Error bounds on the number of promoted electrons in chloramine

Chloramine, NH₂Cl, has the mirror plane yz, with z pointing from N to Cl and the NH₂ bisector tilted by ω from −z towards +y. It has N–H = 1.02 Å, N–Cl = 1.77 Å, ∠HNH = 105° and ω = 67°. Ĥ is the Coulomb Hamiltonian of 14 electrons (12 more are frozen) in 10 orbitals: 6a′² 7a′² 2a″² 8a′² 9a′² 3a″² 10a′² of Hartree–Fock (RHF) in cc-pVDZ, and the 3 virtual combinations closest to the STO-3G space. Its rounded integrals define a finite-basis problem, not the continuum one. Energies are in mEh, with totals counted from E(RHF) = −515.072 Eh. The Fock levels are 6a′ −1231 (50% on N), 7a′ −1011 (65% on Cl), 2a″ −690 (56% on N), 8a′ −598 (49% on N), 9a′ −527 (54% on Cl), 3a″ −452 (94% on Cl), 10a′ −409 (60% on Cl), 11a′ 257 (52% on N), 12a′ 559 (59% on H) and 4a″ 579 (59% on H). Percentages are uncertified weights of orbitals on sets of like atoms and, below, of vectors in excitations i → a of the RHF determinant (only the largest are listed).

ψ is the lowest of 2528 ¹A′ states (in Cs), and A is the number of promoted electrons, the total occupation of the orbitals that RHF leaves empty. Operators are projected on these states. Atomic orbitals are the valence STO-3G functions, projected on the active orbitals and Löwdin-orthogonalized. Enclose ⟨A⟩ in ψ from the means E, a and standard deviations σ, Δ of Ĥ, A in trial states φ: the normalized Møller–Plesset wavefunctions through a given order. A sharp floor under the second level may be used. Bounds are rounded outwards. Widths are taken from the printed bounds; other table entries, intermediate steps and diagnostics use unrounded values.

As an exception, ratios quoted in the text come from the printed numbers. Bounds on sin θ are rounded up, and the worst-case cos θ down.

The one-electron matrix of A has the rounded eigenvalues 0 (×7), 1 (×3). Filling the unrounded ones from either end with 7 pairs gives A₋ = 0 ≤ A ≤ A₊ = 6. The determinant is an eigenstate of A, with Δ = 0, and its σ² = 367² is 11% 2a″² → 4a″², 6.9% 2a″ 8a′ → 12a′ 4a″ and 5.4% 6a′ 2a″ → 12a′ 4a″. The second ¹A′ level (90% 10a′ → 11a′), rounded down, is β = 194. A verified Cholesky factorization of Ĥ − β plus a rank-one term proves that only ψ lies below it (this step needs the whole matrix, and is not timed below).

Write ψ = φ cos θ + χ sin θ, with χ ⊥ φ. Any admixture of levels above β adds to the spread of φ's energy, so (Temple, Eckart) tan θ ≤ σ/(β − E), which for order 1 is 115.9/(194 + 68.3): at worst, sin θ = 0.4042 and cos θ = 0.9146. If B ⪰ 0 has mean b in φ, Cauchy–Schwarz gives ⟨B⟩ ≥ ⟨ψ|B|φ⟩²/b ≥ (b cos θ − Δ sin θ)²/b for a positive bracket (Weinhold). Here a = 0.050 and Δ = 0.3123. For B = A the bracket is 0.050×0.9146 − 0.3123×0.4042 = −0.081, which adds nothing to A₋. For B = 6 − A the bracket is 5.950×0.9146 − 0.3123×0.4042 = 5.316, so ⟨A⟩ ≤ 6 − 5.316²/5.950 ≈ 1.3.

The same steps for each trial state, with the milliseconds taken to find it, give:
φ | dimension | ms | E | σ | a | Δ | sin θ ≤ | lower | upper
RHF | 1 | <0.1 | 0.0 | 367 | 0.000 | 0 | 0.884 | A₋ | 4.69
order 1 | 136 | 4 | −68.3 | 116 | 0.050 | 0.312 | 0.405 | A₋ | 1.25
order 2 | 1528 | 8 | −75.2 | 48.5 | 0.077 | 0.387 | 0.178 | A₋ | 0.40
order 3 | 2528 | 11 | −76.5 | 21.9 | 0.089 | 0.417 | 0.0806 | 0.03 | 0.20
order 4 | 2528 | 13 | −76.7 | 10.3 | 0.094 | 0.430 | 0.0381 | 0.064 | 0.136
order 6 | 2528 | 18 | −76.8 | 2.41 | 0.098 | 0.438 | 0.00889 | 0.090 | 0.107
order 8 | 2528 | 23 | −76.8 | 0.605 | 0.0984 | 0.440 | 0.00224 | 0.0964 | 0.1005

Every other configuration has A ≥ 1, so the RHF determinant has a weight of at least 0.8995 in ψ. The width at order 8 is 4.2% of 0.0986, the distance from RHF's 0 to the uncertified true 0.0986.

Diagonalization (uncertified) gives E₀ = −76.79 and ⟨A⟩ = 0.09860, and locates the slack. For some of the trial states, the table compares the bound on sin θ that an exact E₀ would allow with the true value, and then shows what the error χ is made of and how much it changes ⟨A⟩:
φ | E − E₀ | Eckart's √((E − E₀)/(β − E₀)) | true sin θ | χ | cosine of χ and (A − a)φ | linear term, sin 2θ ⟨χ, Aφ⟩ | ⟨A⟩ − a
order 1 | 8.5 | 0.18 | 0.083 | 72% doubles | 0.67 | 0.034 | 0.049
order 2 | 1.5 | 0.076 | 0.037 | 64% doubles | 0.65 | 0.019 | 0.022
order 3 | 0.32 | 0.035 | 0.017 | 58% doubles | 0.61 | 0.0089 | 0.0095
order 4 | 0.072 | 0.017 | 0.0085 | 52% doubles | 0.55 | 0.0040 | 0.0042
order 6 | 0.0042 | 0.0040 | 0.0023 | 42% doubles | 0.39 | 0.00079 | 0.00080

At order 2, the bound on sin θ is 4.8 times the truth: it allows for an error only 271 above E₀, while the root-mean-square excitation is 1310.

With order 8's sin θ ≤ 0.00224, other observables are bounded too:
observable | range | RHF | a | Δ | lower | upper
dipole moment μ_y, Σqy over all charges q, about the centre of nuclear charge (in D) | [−15.4, 11.1] | 1.836 | 1.738 | 2.48 | 1.726 | 1.750
double occupancy of H, n↑n↓ in its atomic 1s orbital, averaged over the 2 such atoms | [0, 1] | 0.1654 | 0.1296 | 0.234 | 0.1286 | 0.1307

Varying N–Cl, with new orbitals, order 8 gives:
N–Cl | β − E | σ | sin θ ≤ | range | a | Δ | lower | upper
1.50 Å | 432 | 0.285 | 0.000660 | [0, 6] | 0.07006 | 0.372 | 0.06957 | 0.07056
1.77 Å | 271 | 0.605 | 0.00224 | [0, 6] | 0.0984 | 0.440 | 0.0964 | 0.1005
2.10 Å | 160 | 1.72 | 0.0108 | [0, 6] | 0.168 | 0.565 | 0.156 | 0.182
2.40 Å | 98 | 3.27 | 0.0334 | [0, 6] | 0.272 | 0.692 | 0.227 | 0.325
2.80 Å | 52 | 5.86 | 0.113 | [0, 6] | 0.46 | 0.833 | 0.28 | 0.72

So ⟨A⟩ rises at each step up to 2.40 Å.